The Neumann gap of a polyomino of 19 squares

· · · A · · · · · ·
· · · B · C · · · ·
D E F G H I J K L M
· · N · O P · Q · ·
· · R · S · · · · ·

With ∂ψ/∂n = 0 on the boundary of these 19 unit squares, the continuum −∇² has λ₁ = 0. Bound λ₂. Does the Payne–Weinberger bound for convex regions survive?

Bounds are rounded outwards (lower ones down, upper ones up). Widths and ratios come from the printed bounds.

Let m be the mean of ψ on a square. Over adjacent pairs, Σ(m − m′)² ≤ ∫|∇ψ|², and the variance within the squares is at most ∫|∇ψ|²/π². Adding the variances between and within them gives 1/λ₂ ≤ 1/a + 1/π², where a is the gap of the squares' graph Laplacian.

Dropping IP leaves a tree. Join every pair of squares by its path. By Cauchy–Schwarz, 19/a is at most the largest total length of the paths through one link.

link | smaller side | sizes | each side's summed distances to it | total length
GH | ABDEFGNR | 8, 11 | 14, 26 | 8×11 + 11×14 + 8×26 = 450
HI | CIJKLMQ | 7, 12 | 14, 27 | 7×12 + 12×14 + 7×27 = 441
IJ | JKLMQ | 5, 14 | 8, 40 | 5×14 + 14×8 + 5×40 = 382
FG | DEFNR | 5, 14 | 6, 40 | 5×14 + 14×6 + 5×40 = 354
JK | KLMQ | 4, 15 | 4, 54 | 4×15 + 15×4 + 4×54 = 336
HO | OPS | 3, 16 | 2, 43 | 3×16 + 16×2 + 3×43 = 209
KL | LM | 2, 17 | 1, 70 | 2×17 + 17×1 + 2×70 = 191
EF | DE | 2, 17 | 1, 57 | 2×17 + 17×1 + 2×57 = 165
FN | NR | 2, 17 | 1, 57 | 2×17 + 17×1 + 2×57 = 165
BG | AB | 2, 17 | 1, 48 | 2×17 + 17×1 + 2×48 = 147
LM | M | 1, 18 | 0, 87 | 18 + 87 = 105
DE | D | 1, 18 | 0, 74 | 18 + 74 = 92
NR | R | 1, 18 | 0, 74 | 18 + 74 = 92
KQ | Q | 1, 18 | 0, 72 | 18 + 72 = 90
AB | A | 1, 18 | 0, 65 | 18 + 65 = 83
OP | P | 1, 18 | 0, 60 | 18 + 60 = 78
OS | S | 1, 18 | 0, 60 | 18 + 60 = 78
CI | C | 1, 18 | 0, 52 | 18 + 52 = 70

So a ≥ 19/450 and λ₂ ≥ 0.0420. The full Laplacian has the diagonal (1, 2, 1, 1, 2, 3, 3, 3, 4, 2, 3, 2, 1, 2, 3, 2, 1, 1, 1). With 0.0713 taken off it, the pivots are 0.929, 0.852, 0.929, 0.929, 0.852, 1.75, 1.19, 2.08, 2.37, 1.51, 2.27, 1.49, 0.256, 0.941, 2.21, 0.488, −0.252, 0.0095, 0.00021. Only Q's is negative, so a > 0.0713 and λ₂ ≥ 0.0707. From above, try a bilinear ψ with these corner values:

  ·   ·   ·  −9  −9   ·   ·   ·   ·   ·   ·
  ·   ·   ·  −8  −9   5   5   ·   ·   ·   ·
−17 −16 −14  −9  −5   3   7  13  17  20  21
−17 −16 −14 −11  −2   2   6  14  17  20  21
  ·   · −14 −15   1   2   3  17  16   ·   ·
  ·   · −15 −15   2   2   ·   ·   ·   ·   ·

Summed from A to S, ∫|∇ψ|² = (4 + 52 + 40 + 6 + 24 + 106 + 280 + 238 + 102 + 298 + 76 + 54 + 6 + 46 + 60 + 60 + 28 + 4 + 4)/6 = 248, ∫ψ² = (2758 + 2182 + 916 + 9804 + 8112 + 5236 + 1774 + 124 + 780 + 3748 + 8410 + 12348 + 15132 + 6580 + 48 + 408 + 9226 + 7834 + 112)/36 = 7961/3 and ∫ψ = 0. Without its mean, ψ gives λ₂ ≤ 0.0935. On triangles of diameter h, Crouzeix–Raviart elements with Liu's correction, and conforming linear ones, give these lower and upper bounds:

h | edges | lower | upper | width/upper | time
1 | 133 | 0.0738 | 0.0961 | 23% | 8 ms
1/2 | 494 | 0.0801 | 0.0893 | 10% | 20 ms
1/4 | 1900 | 0.0828 | 0.0866 | 4.4% | 30 ms
1/8 | 7448 | 0.0839 | 0.0855 | 1.9% | 0.2 s (also bounding λ₃ to λ₆)

The farthest corners are 10 apart across and 1 in height. For a convex region, Payne and Weinberger would give λ₂ ≥ π²/101 = 0.0977. Here that is false: it is 1.14 times the upper bound 0.0855, and the bilinear trial state already refutes it.